Positive operators on three qubits: is AB + BA ≥ 0?

X, Y, Z are Pauli matrices, and a string is a product of them. Show that A and B are nonnegative, and decide whether AB + BA ≥ 0, as it would be for numbers.
  (a) A = 4 + 2Z₁ − X₁Z₃ + Z₂Z₃; B = 3 + Z₁ − Z₁Z₃ − Y₁Y₃
  (b) A = 6 + Z₁ + X₁Z₃ − 4Z₂Z₃; B = 7 − 4Z₁ − 2Z₁Z₃ − 2Y₁Y₃
  (c) A = 6 + 3Z₁ + 4X₁Z₃ + Z₂Z₃; B = 6 + 3Z₁ − Z₁Z₃ − 3Y₁Y₃
  (d) A = 9 − 3Z₁ − 3X₁Z₃ + 4Z₂Z₃; B = 7 + Z₁ − 2Z₁Z₃ − 4Y₁Y₃

Bounds are rounded outwards (lower ones down, upper ones up).

(a) A sum Σ aP of mutually anticommuting strings squares to Σ a², so it is at least −√(Σ a²). Splitting the terms into such groups,
  2Z₁ − X₁Z₃ ≥ −√(4 + 1) = −√5
  Z₂Z₃ ≥ −1
and A ≥ 3 − √5 ≥ 0.76. Likewise
  Z₁ − Y₁Y₃ ≥ −√(1 + 1) = −√2
  −Z₁Z₃ ≥ −1
and B ≥ 2 − √2 ≥ 0.58. If A and B commuted, that would settle it. But AB − BA = 4iX₁Y₃ + 2iY₁Z₃ − 2iY₁ + 2iY₁Z₂X₃.

Anticommuting pairs drop out of the symmetric product: AB + BA = 28 − 4Z₃ + 20Z₁ + 2Z₁X₃ − 6X₁Z₃ + 2Z₁Z₂Z₃ − 2Z₁Z₂ + 6Z₂Z₃ − 8Z₁Z₃ − 8Y₁Y₃. The question is whether M = AB + BA = 28 + 2H is nonnegative, where H = −2Z₃ + 10Z₁ + Z₁X₃ − 3X₁Z₃ + Z₁Z₂Z₃ − Z₁Z₂ + 3Z₂Z₃ − 4Z₁Z₃ − 4Y₁Y₃.

Take the state (unnormalized, with Z = 1 on ↑):
  |↑↑↑⟩ + |↑↑↓⟩ − 7|↓↑↓⟩ on sites 1, 2 and 3, with ⟨Z₁⟩ = ⟨Z₁Z₂⟩ = −47/51, ⟨Z₃⟩ = ⟨Z₂Z₃⟩ = −49/51, ⟨X₁Z₃⟩ = ⟨Y₁Y₃⟩ = 14/51, ⟨Z₁X₃⟩ = 2/51, ⟨Z₁Z₃⟩ = ⟨Z₁Z₂Z₃⟩ = 49/51
This gives ⟨H⟩ = −2·(−49/51) + 10·(−47/51) + 2/51 − 3·(14/51) + 49/51 + 47/51 + 3·(−49/51) − 4·(49/51) − 4·(14/51) = −715/51 ≤ −14.0196. Then ⟨M⟩ = 28 + 2·(−715/51) = −2/51 ≤ −0.0392, so the inequality is false. M's least eigenvalue (uncertified) is about −0.149.

(b) Grouping the terms,
  Z₁ + X₁Z₃ ≥ −√(1 + 1) = −√2
  −4Z₂Z₃ ≥ −4
and A ≥ 2 − √2 ≥ 0.58. Likewise
  −4Z₁ − 2Y₁Y₃ ≥ −√(16 + 4) = −2√5
  −2Z₁Z₃ ≥ −2
and B ≥ 5 − 2√5 ≥ 0.52. But AB − BA = 4iX₁Y₃ + 8iY₁Z₃ + 4iY₁ − 16iY₁Z₂X₃.

Now AB + BA = 76 − 4Z₃ − 34Z₁ − 4Z₁X₃ + 14X₁Z₃ + 32Z₁Z₂Z₃ + 16Z₁Z₂ − 56Z₂Z₃ − 24Z₁Z₃ − 24Y₁Y₃. The question is whether M = AB + BA = 76 + 2H is nonnegative, where H = −2Z₃ − 17Z₁ − 2Z₁X₃ + 7X₁Z₃ + 16Z₁Z₂Z₃ + 8Z₁Z₂ − 28Z₂Z₃ − 12Z₁Z₃ − 12Y₁Y₃.

Take the state:
  3|↑↓↑⟩ − |↑↓↓⟩ − 4|↓↓↓⟩ on sites 1, 2 and 3, with ⟨Z₁⟩ = ⟨Z₁X₃⟩ = −3/13, ⟨Z₃⟩ = ⟨X₁Z₃⟩ = −4/13, ⟨Y₁Y₃⟩ = ⟨Z₁Z₃⟩ = 12/13, ⟨Z₁Z₂⟩ = 3/13, ⟨Z₂Z₃⟩ = 4/13, ⟨Z₁Z₂Z₃⟩ = −12/13
This gives ⟨H⟩ = −2·(−4/13) − 17·(−3/13) − 2·(−3/13) + 7·(−4/13) + 16·(−12/13) + 8·(3/13) − 28·(4/13) − 12·(12/13) − 12·(12/13) = −531/13 ≤ −40.8461. Then ⟨M⟩ = 76 + 2·(−531/13) = −74/13 ≤ −5.6923, so the inequality is false. M's least eigenvalue is about −6.381.

(c) Grouping the terms,
  3Z₁ + 4X₁Z₃ ≥ −√(9 + 16) = −5
  Z₂Z₃ ≥ −1
and A ≥ 0. Likewise
  3Z₁ − 3Y₁Y₃ ≥ −√(9 + 9) = −3√2
  −Z₁Z₃ ≥ −1
and B ≥ 5 − 3√2 ≥ 0.75. But AB − BA = 18iX₁Y₃ − 24iY₁Z₃ + 8iY₁ + 6iY₁Z₂X₃.

Now AB + BA = 90 − 6Z₃ + 72Z₁ − 24Z₁X₃ + 48X₁Z₃ + 6Z₁Z₂Z₃ − 2Z₁Z₂ + 12Z₂Z₃ − 12Z₁Z₃ − 36Y₁Y₃. The question is whether M = AB + BA = 90 + 2H is nonnegative, where H = −3Z₃ + 36Z₁ − 12Z₁X₃ + 24X₁Z₃ + 3Z₁Z₂Z₃ − Z₁Z₂ + 6Z₂Z₃ − 6Z₁Z₃ − 18Y₁Y₃.

Take the state:
  |↑↑↑⟩ − |↑↑↓⟩ + 2|↓↑↑⟩ − 7|↓↑↓⟩ on sites 1, 2 and 3, with ⟨Z₁⟩ = ⟨Z₁Z₂⟩ = −51/55, ⟨Z₃⟩ = ⟨Z₂Z₃⟩ = −9/11, ⟨X₁Z₃⟩ = −2/11, ⟨Y₁Y₃⟩ = 2/11, ⟨Z₁X₃⟩ = 26/55, ⟨Z₁Z₃⟩ = ⟨Z₁Z₂Z₃⟩ = 9/11
This gives ⟨H⟩ = −3·(−9/11) + 36·(−51/55) − 12·(26/55) + 24·(−2/11) + 3·(9/11) + 51/55 + 6·(−9/11) − 6·(9/11) − 18·(2/11) = −2787/55 ≤ −50.6727. Then ⟨M⟩ = 90 + 2·(−2787/55) = −624/55 ≤ −11.3454, so the inequality is false. M's least eigenvalue is about −12.121.

(d) Grouping the terms,
  −3Z₁ − 3X₁Z₃ ≥ −√(9 + 9) = −3√2
  4Z₂Z₃ ≥ −4
and A ≥ 5 − 3√2 ≥ 0.75. Likewise
  Z₁ − 4Y₁Y₃ ≥ −√(1 + 16) = −√17
  −2Z₁Z₃ ≥ −2
and B ≥ 5 − √17 ≥ 0.87. But AB − BA = −24iX₁Y₃ + 6iY₁Z₃ − 12iY₁ + 32iY₁Z₂X₃.

Now AB + BA = 120 + 12Z₃ − 24Z₁ + 24Z₁X₃ − 42X₁Z₃ + 8Z₁Z₂Z₃ − 16Z₁Z₂ + 56Z₂Z₃ − 36Z₁Z₃ − 72Y₁Y₃. The question is whether M = AB + BA = 120 + 2H is nonnegative, where H = 6Z₃ − 12Z₁ + 12Z₁X₃ − 21X₁Z₃ + 4Z₁Z₂Z₃ − 8Z₁Z₂ + 28Z₂Z₃ − 18Z₁Z₃ − 36Y₁Y₃.

Take the state:
  4|↑↓↑⟩ + |↓↓↑⟩ − 2|↓↓↓⟩ on sites 1, 2 and 3, with ⟨Z₁⟩ = 11/21, ⟨Z₃⟩ = 13/21, ⟨X₁Z₃⟩ = 8/21, ⟨Y₁Y₃⟩ = 16/21, ⟨Z₁Z₂⟩ = −11/21, ⟨Z₁X₃⟩ = 4/21, ⟨Z₁Z₃⟩ = 19/21, ⟨Z₂Z₃⟩ = −13/21, ⟨Z₁Z₂Z₃⟩ = −19/21
This gives ⟨H⟩ = 6·(13/21) − 12·(11/21) + 12·(4/21) − 21·(8/21) + 4·(−19/21) − 8·(−11/21) + 28·(−13/21) − 18·(19/21) − 36·(16/21) = −1444/21 ≤ −68.7619. Then ⟨M⟩ = 120 + 2·(−1444/21) = −368/21 ≤ −17.5238, so the inequality is false. M's least eigenvalue is about −18.423.